Classical Heisenberg spins on the NbO net, with J₁, J₂, J₃ and J₄′

The infinite NbO net consists of the integer points (x, y, z) with one or two odd coordinates, with metric R² = x² + y² + z². Each site has a classical unit vector S in three dimensions, and H = Σ J Sᵢ·Sⱼ, counting each pair once, with couplings labelled by symmetry class.

class | R² | example | pairs per site
1 | 1 | (1,0,0) to (1,1,0) | 2
2 | 2 | (1,0,0) to (0,1,0) | 4
3 | 3 | (1,1,0) to (0,0,1) | 4
4′ | 4 | (−1,0,0) to (1,0,0), no site at its midpoint | 1

Bound the ground-state energy per site, E₀, for (J₁, J₂, J₃, J₄′) = (−10, −4, 1, −4), (5, 3, 1, 4), (8, 4, 1, −1) and (6, 1, 2, 5).

Decimal bounds are rounded outwards (lower ones down, upper ones up). The field that saturates the spins is rounded up, and gaps come from the printed bounds.

The Luttinger–Tisza method relaxes |S| = 1 on every site to ⟨|S|²⟩ = 1 on average. The energy is then a quadratic form in Fourier modes, so E₀ ≥ min λ(k), where λ is the lowest eigenvalue of Λ = ½ Σ J e^(ik·r), summed over the separations r from one sublattice to another. Here k·r = ux + vy + wz, and the sublattices are those of (0,0,1), (0,1,0) and (1,0,0). The nonzero upper entries are
Λ₁₁ = 4J₃ cos u cos v cos w + J₄′ cos 2w
Λ₁₂ = J₁ cos u + 2J₂ cos v cos w
Λ₁₃ = J₁ cos v + 2J₂ cos u cos w
Λ₂₂ = 4J₃ cos u cos v cos w + J₄′ cos 2v
Λ₂₃ = J₁ cos w + 2J₂ cos u cos v
Λ₃₃ = 4J₃ cos u cos v cos w + J₄′ cos 2u

Symmetric points of the zone, with some exact eigenvalues, are:
k₁ = (0°, 0°, 0°): 4J₃ + J₄′ − J₁ − 2J₂ (×2), 2J₁ + 4J₂ + 4J₃ + J₄′
k₂ = (180°, 0°, 0°): J₁ − 2J₂ − 4J₃ + J₄′ (×2), 4J₂ + J₄′ − 2J₁ − 4J₃
k₃ = (90°, 90°, 0°): −J₁ − J₄′, J₁ − J₄′, J₄′
k₄ = (90°, 90°, 90°): −J₄′ (×3)

For (−10, −4, 1, −4), in terms of each class's mean C = ⟨Sᵢ·Sⱼ⟩, the energy per site is E = −20C₁ − 16C₂ + 4C₃ − 4C₄′ ≥ −44. A squared sum of the spins a, b, c, … of a cluster is never negative, and averaging it over the cluster's symmetry images constrains these means. Brackets give the classes of its pairs. Elaborate squares can do better than simple ones, but are listed only where they match the best bound from λ.
On the right triangle a (1,0,0), b (1,1,0), c (0,0,1) [ab in class 1; ac in 2; bc in 3], ⟨|2a − b − c|²⟩ = 6 − 4C₁ − 4C₂ + 2C₃, so L₁ = 3 − 2C₁ − 2C₂ + C₃ ≥ 0. So E + 36 = 4L₁ + 12(1 − C₁) + 8(1 − C₂) + 4(1 − C₄′) ≥ 0.
In floating point, λ = −36, −10, −6, 4 at the symmetric points. The least found is −36, at k₁.
Collinear spins at azimuth k·r + φ on the site at r (one φ for each sublattice), with k = (0°, 0°, 0°), φ = (0°, 0°, 0°), all at polar angle 90° (as whenever none is given), have C = (1, 1, 1, 1) and E = −36. So E₀ = −36. Relative to the size of the upper bound, the gaps were 22% (bonds) and 0 (squares).

For (5, 3, 1, 4), E = 10C₁ + 12C₂ + 4C₃ + 4C₄′ ≥ −30.
On the tetrahedron a (−1,0,0), b (1,0,0), c (0,1,0), d (0,1,1) [cd in 1; ac, bc in 2; ad, bd in 3; ab in 4′], ⟨|c + d − a − b|²⟩ = 4 + 2C₁ − 4C₂ − 4C₃ + 2C₄′, so L₂ = 2 + C₁ − 2C₂ − 2C₃ + C₄′ ≥ 0.
On the square a (0,−1,0), b (−1,0,0), c (1,0,0), d (0,1,0) [ab, ac, bd, cd in 2; ad, bc in 4′], ⟨|a + b + c + d|²⟩ = 4 + 8C₂ + 4C₄′, so L₃ = 1 + 2C₂ + C₄′ ≥ 0.
On the octahedron a (1,0,0), b (0,1,0), c (1,1,0), d (0,0,1), e (1,0,1), f (0,1,1) [ac, ae, bc, bf, de, df in 1; ab, ad, bd, ce, cf, ef in 2; af, be, cd in 3], ⟨|a + b + c + d + e + f|²⟩ = 6 + 12C₁ + 12C₂ + 6C₃, so L₄ = 1 + 2C₁ + 2C₂ + C₃ ≥ 0. So E + 46/5 = (2/5)L₂ + (8/5)L₃ + (24/5)L₄ + 2(1 + C₄′) ≥ 0.
Here λ = −3, −1, −9, −4 at the symmetric points. The least found is −9, at k₃. A grid of N steps along each reciprocal period misses at most B(2π/N)²/8, where B sums bounds on Λ's second derivatives in those phases. With B = 141/4, the grids N = 8, 64, 8192 (refined only where needed, in interval arithmetic) each have the least λ = −9, and so prove E₀ ≥ −11.8, −9.043, −9.0001, in 0.9 s.
Coplanar spins with k = (−120°, −120°, 60°), φ = (0°, −60°, 60°) have C = (−1/4, −1/8, 1/8, −1/2) and E = −11/2. Coplanar spins with k = (90°, 90°, 0°), φ = (0°, 180°, 0°) and polar angles (0°, 113.1°, 113.1°) have C = (−0.492272, −0.210249, 0.435952, −0.128095) and E ≤ −6.2142. Noncoplanar spins with periods (1,1,1), (−1,3,−1), (−1,−1,3), pointing along [−1,0,1] at (1,0,0); [−1,1,0] at (0,1,0); [0,1,1] at (0,0,1); [0,−1,−1] at (1,1,0); [1,−1,0] at (1,0,1); [1,0,−1] at (0,1,1); [1,1,0] at (2,1,0); [1,0,1] at (1,2,0); [0,1,−1] at (2,0,1); [0,−1,1] at (0,2,1); [−1,0,−1] at (1,0,2); [−1,−1,0] at (0,1,2), have C = (−1/2, 0, 0, −1) and E = −9. So −9.0001 ≤ E₀ ≤ −9. The gaps were 233% (bonds), 2.2% (squares) and 0.0011% (Luttinger–Tisza, all from the grid and rounding). The lower bound used only ⟨|S|²⟩ = 1, so it holds for every mode. The uniform mode has eigenvalue 30, so at magnetization M, E ≥ −9.0001 + 39.0001M², and a field h ≥ 78.01, which adds −hM, saturates the spins.

For (8, 4, 1, −1), E = 16C₁ + 16C₂ + 4C₃ − C₄′ ≥ −37. Better, E + 13 = 8L₄ + 4(1 − C₃) + (1 − C₄′) ≥ 0.
Here λ = −13, −5, −7, 1 at the symmetric points. The least found is −13, at k₁.
Coplanar spins with k = (0°, 0°, 0°), φ = (0°, −120°, 120°) have C = (−1/2, −1/2, 1, 1) and E = −13. So E₀ = −13. The gaps were 185% (bonds) and 0 (squares).

For (6, 1, 2, 5), E = 12C₁ + 4C₂ + 8C₃ + 5C₄′ ≥ −29.
On the sites of L₃, ⟨|b + c − a − d|²⟩ = 4 − 8C₂ + 4C₄′, so L₅ = 1 − 2C₂ + C₄′ ≥ 0.
On (−1,0,0), (1,0,0), (0,1,1) [ac, bc in 3; ab in 4′], L₆ = ⟨|a + b + c|²⟩ = 3 + 4C₃ + 2C₄′ ≥ 0. So E + 23/2 = 6L₄ + 4L₅ + (1/2)L₆ ≥ 0.
Here λ = 5, −11, −11, −5 at the symmetric points. The least found is −11.0326, at k = (120.6°, 0°, 0°). With B = 36, the grids N = 8, 64, 8192 have the least λ = −11, −11.0280, −11.0326, and so prove E₀ ≥ −13.8, −11.072, −11.0327, in 2 s. The eigenvector there would need |S|² = (0.44, 0.44, 2.12) on the sublattices.
Collinear spins with k = (180°, 0°, 0°), φ = (0°, 0°, 180°) have C = (−1, 1, −1, 1) and E = −11. So −11.0327 ≤ E₀ ≤ −11. The gaps were 164% (bonds), 4.5% (squares) and 0.30% (Luttinger–Tisza).